Casimir bounds for spins 1 on a polyhedron of 16 triangles and 6 quadrilaterals

All 16 sites have spin s = 1. H = Σ J Sᵢ·Sⱼ over 36 bonds:
J = 1 on the path 1–2–…–16, 1–4, 1–8, 2–4, 2–8, 2–9, 3–10, 3–11, 4–6, 4–7, 5–11, 6–11, 6–14, 7–15, 8–15, 8–16, 9–13, 10–12, 10–13, 11–14, 13–15, 13–16
Bound E₀, the lowest of its 4.3×10⁷ energies, by splitting H into solvable pieces.

Bounds are rounded outwards (lower ones down, upper ones up). Gaps, the slack and its shares come from the printed numbers.

If H is a sum of pieces, E₀ is at least the sum of their lowest eigenvalues. S(A) sums the spins on the sites A, so S(A)² = Σ s(s+1) + 2Σ Sᵢ·Sⱼ. Two such spins of sizes a and b, coupled to c (written a ⊗ b → c), have S(A)·S(B) = [c(c+1) − a(a+1) − b(b+1)]/2. Images are under the 8 symmetries generated by (3 9)(4 8)(5 16)(6 15)(11 13) and (1 5)(2 6)(3 7)(8 11)(9 14)(10 15)(12 16).

Minimizing each bond, E₀ ≥ −36×1×(1 + 1) = −72. That would need S₄·S(1,2,3,5,6,7) = −6×2 = −12, below its minimum −7.

A star is a site with some of its neighbours. A linear program shares the couplings among stars:
  S₄·S(1,2,3,5,6,7) ≥ −1×(6 + 1) = −7 [4 images]
  S₂·S(1,3,9) ≥ −1×(3 + 1) = −4; likewise S₆·S(5,7,14), S₁₀·S(3,9,12) and S₁₅·S(7,14,16)
So E₀ ≥ −4×7 − 4×4 = −44. No weights do better: ⟨Sᵢ·Sⱼ⟩ = −1 on 1–2, 2–4, 3–4; −1.5 on 1–4, 2–3 (and images) obeys all such inequalities at this energy. But it makes S(1,2,4)² = 6 + 2×(−2×1 − 1.5) = −1, below its minimum 0.

Adding triangles:
  S₁·S(2,4,8) ≥ −1×(3 + 1) = −4; likewise S₅·S(4,6,11), S₁₂·S(10,11,13) and S₁₆·S(8,13,15)
  0.5 S(2,3,4)² ≥ 0 [8 images]
Subtract the squares' s(s+1) terms, 12×2 = 24. So E₀ ≥ −4×4 − 24 = −40. Bicliques such as S(4,8)·S(1,2,7) gain nothing.

S(A)², S(B)² and S(A)·S(B) commute, so mixed pieces are solvable too, bonded or not:
  0.39 S₄·S(1,2,3,5,6,7) + 0.05 S(1,2,3,5,6,7)² is least at 1 ⊗ 3 → 2: 0.39×(−4) + 0.05×12 = −0.96 [4 images]
  −0.05 S(2,3)·S(5,6,7,11) + 0.03 S(2,3)² + 0.045 S(5,6,7,11)² is least at 0 ⊗ 0 → 0: −0.05×0 + 0.03×0 + 0.045×0 = 0 [8 images]
  −0.05 S₁·S(4,5,6,7) + 0.025 S(4,5,6,7)² is least at 1 ⊗ 1 → 2: −0.05×1 + 0.025×2 = 0 [8 images]
  0.52 S₃·S(2,4,10,11) + 0.07 S(2,4,10,11)² is least at 1 ⊗ 3 → 2: 0.52×(−4) + 0.07×12 = −1.24 [4 images]
  −0.09 S(4,13)·S(2,8,9) + 0.09 S(2,8,9)² is least at 2 ⊗ 1 → 3: −0.09×2 + 0.09×2 = 0 [8 images]
  0.52 S₁·S(2,4,8) + 0.12 S(2,4,8)² is least at 1 ⊗ 2 → 1: 0.52×(−3) + 0.12×6 = −0.84 [4 images]
  −0.24 S₁·S₃ ≥ −0.24×1×1 = −0.24; likewise S₁·S₉, S₃·S₁₂, S₅·S₇, S₅·S₁₄, S₇·S₁₆, S₉·S₁₂ and S₁₄·S₁₆
  −0.28 S₂·S₁₀ ≥ −0.28×1×1 = −0.28; likewise S₆·S₁₅
  −0.02 S₄·S₈ ≥ −0.02×1×1 = −0.02; likewise S₄·S₁₁, S₈·S₁₃ and S₁₁·S₁₃
Pairs in several pieces get their full J: 0.52 + 2×0.1 + 2×0.09 + 2×0.05 = 1 on 1–2; 0.1 + 0.09 + 0.05 − 0.24 = 0 on 1–3; 0.52 + 0.39 + 0.09 + 0.05 − 0.05 = 1 on 1–4; 0.1 − 2×0.05 = 0 on 1–5, 1–6, 2–6, 3–7; 2×0.1 − 4×0.05 = 0 on 1–7, 2–7; 0.52 + 0.18 + 0.1 + 0.09 + 0.06 + 0.05 = 1 on 2–3; 0.39 + 0.24 + 0.18 + 0.14 + 0.09 + 0.05 − 0.09 = 1 on 2–4; 2×0.14 − 0.28 = 0 on 2–10; 0.14 − 0.05 − 0.09 = 0 on 2–11; 0.52 + 0.39 + 0.18 + 0.05 − 0.05 − 0.09 = 1 on 3–4; 0.09 − 0.09 = 0 on 3–8; 0.24 + 0.14 − 0.02 − 4×0.09 = 0 on 4–8 (and pairs equivalent by symmetry). Subtract the squares' s(s+1) terms, 8.64×2 = 17.28. So E₀ ≥ −4×0.96 − 4×1.24 − 4×0.84 − 8×0.24 − 2×0.28 − 4×0.02 − 17.28 = −32.

Any state's mean energy bounds E₀ from above. A collinear state with 2, 4, 6, 8, 10, 11, 13, 15 down frustrates 2–4, 2–8, 4–6, 6–11, 8–15, 10–11, 10–13, 13–15 and gives −28×1 + 8×1 = −20. In a coupled state Sᵢ acts as gᵢS(A) (projection theorem), with g = 1 at first. Joining A to B adds the energy K times the product S(A)·S(B), where K = Σ J gᵢgⱼ over the bonds between them:
  Align S(1,3,9) to 3: g = 1/3.
  Align S(4,8,11,13) to 4: g = 1/4.
  Align S(5,7,14) to 3: g = 1/3.
  S(1,3,9) with S₂, 3 ⊗ 1 → 2: product (6 − 12 − 2)/2 = −4, K = 3×1×(1/3) = 1, energy −4; g scales by (12 − 4)/6 = 4/3 and −1/3.
  S(1,2,3,9) with S₁₂, 2 ⊗ 1 → 3: product (12 − 6 − 2)/2 = 2, K = 0, energy 0; g scales by (6 + 2)/12 = 2/3 and 1/3.
  S(1,2,3,9,12) with S₁₀, 3 ⊗ 1 → 2: product (6 − 12 − 2)/2 = −4, K = 2×1×(8/27) + 1×(1/3) = 25/27, energy −100/27; g scales by (12 − 4)/6 = 4/3 and −1/3.
  S(1,2,3,9,10,12) with S(4,8,11,13), 2 ⊗ 4 → 2: product (6 − 6 − 20)/2 = −10, K = 6×1×(1/4)×(32/81) + 2×1×(−8/27)×(1/4) + 2×1×(−1/3)×(1/4) + 2×1×(1/4)×(4/9) = 0.5, energy −5; g scales by (6 − 10)/6 = −2/3 and 5/3.
  S(1,2,3,4,8…13) with S₁₅, 2 ⊗ 1 → 3: product (12 − 6 − 2)/2 = 2, K = 2×1×(5/12) = 5/6, energy 5/3; g scales by (6 + 2)/12 = 2/3 and 1/3.
  S(5,7,14) with S₆, 3 ⊗ 1 → 2: product (6 − 12 − 2)/2 = −4, K = 3×1×(1/3) = 1, energy −4; g scales by (12 − 4)/6 = 4/3 and −1/3.
  S(1,2,3,4,8…13,15) with S₁₆, 3 ⊗ 1 → 2: product (6 − 12 − 2)/2 = −4, K = 2×1×(5/18) + 1×(1/3) = 8/9, energy −32/9; g scales by (12 − 4)/6 = 4/3 and −1/3.
  S(1,2,3,4,8…13,15,16) with S(5,6,7,14), 2 ⊗ 2 → 0: product (0 − 6 − 6)/2 = −6, K = 6×1×(10/27)×(4/9) + 2×1×(−1/3)×(10/27) + 2×1×(4/9)×(4/9) = 92/81, energy −184/27.
So E₀ ≤ −2×4 − 100/27 − 5 + 5/3 − 32/9 − 184/27 = −686/27, with S = 0.

method | certified E₀ | relative gap to −27.123
36 bonds | ≥ −72.000 | 165%
+ 392 stars | ≥ −44.000 | 62%
+ 16 triangles | ≥ −40.000 | 47%
+ 26 bicliques | ≥ −40.000 | 47%
50 pieces as above | ≥ −32.000 | 18%
best mixed pieces found on pairs, ≤ 6 connected sites, stars or bicliques (0.5 s) | ≥ −30.847 | 14%
SDP, ⟨O†O⟩ ≥ 0 for O linear in the spins (23 moments, <0.1 s) | ≥ −40.930 | 51%
SDP, O quadratic (1031 moments, 2 s) | ≥ −27.850 | 2.7%
collinear | ≤ −20.000 | 26%
coupled | ≤ −25.407 | 6.3%
matrix-product state (80 multiplets kept, S = 0, 3 s) | ≤ −27.123 | 0

Uncertified ⟨Sᵢ·Sⱼ⟩, averaged over images, in the matrix-product state (coupled state in brackets): −1.277 (−1.333) on 1–2, −1.210 (−1.049) on 1–4, −1.266 (−1.259) on 2–3, 0.781 (0.787) on 2–4, −1.057 (−0.988) on 3–4. The last split's slack, −27.123 + 32 = 4.877, divides among its pieces by how far their means in that state (from unrounded correlations) exceed their minima:
piece | mean | minimum | share with images
−0.05 S(2,3)·S(5,6,7,11) + 0.03 S(2,3)² + 0.045 S(5,6,7,11)² | 0.16 | 0 | 26%
−0.09 S(4,13)·S(2,8,9) + 0.09 S(2,8,9)² | 0.13 | 0 | 21%
0.52 S₁·S(2,4,8) + 0.12 S(2,4,8)² | −0.625 | −0.84 | 18%
0.39 S₄·S(1,2,3,5,6,7) + 0.05 S(1,2,3,5,6,7)² | −0.79 | −0.96 | 14%
−0.05 S₁·S(4,5,6,7) + 0.025 S(4,5,6,7)² | 0.061 | 0 | 10%
−0.24 S₁·S₃ | −0.211 | −0.24 | 5%
0.52 S₃·S(2,4,10,11) + 0.07 S(2,4,10,11)² | −1.184 | −1.24 | 5%
−0.28 S₂·S₁₀ | −0.259 | −0.28 | 1%
−0.02 S₄·S₈ | −0.017 | −0.02 | <0.5%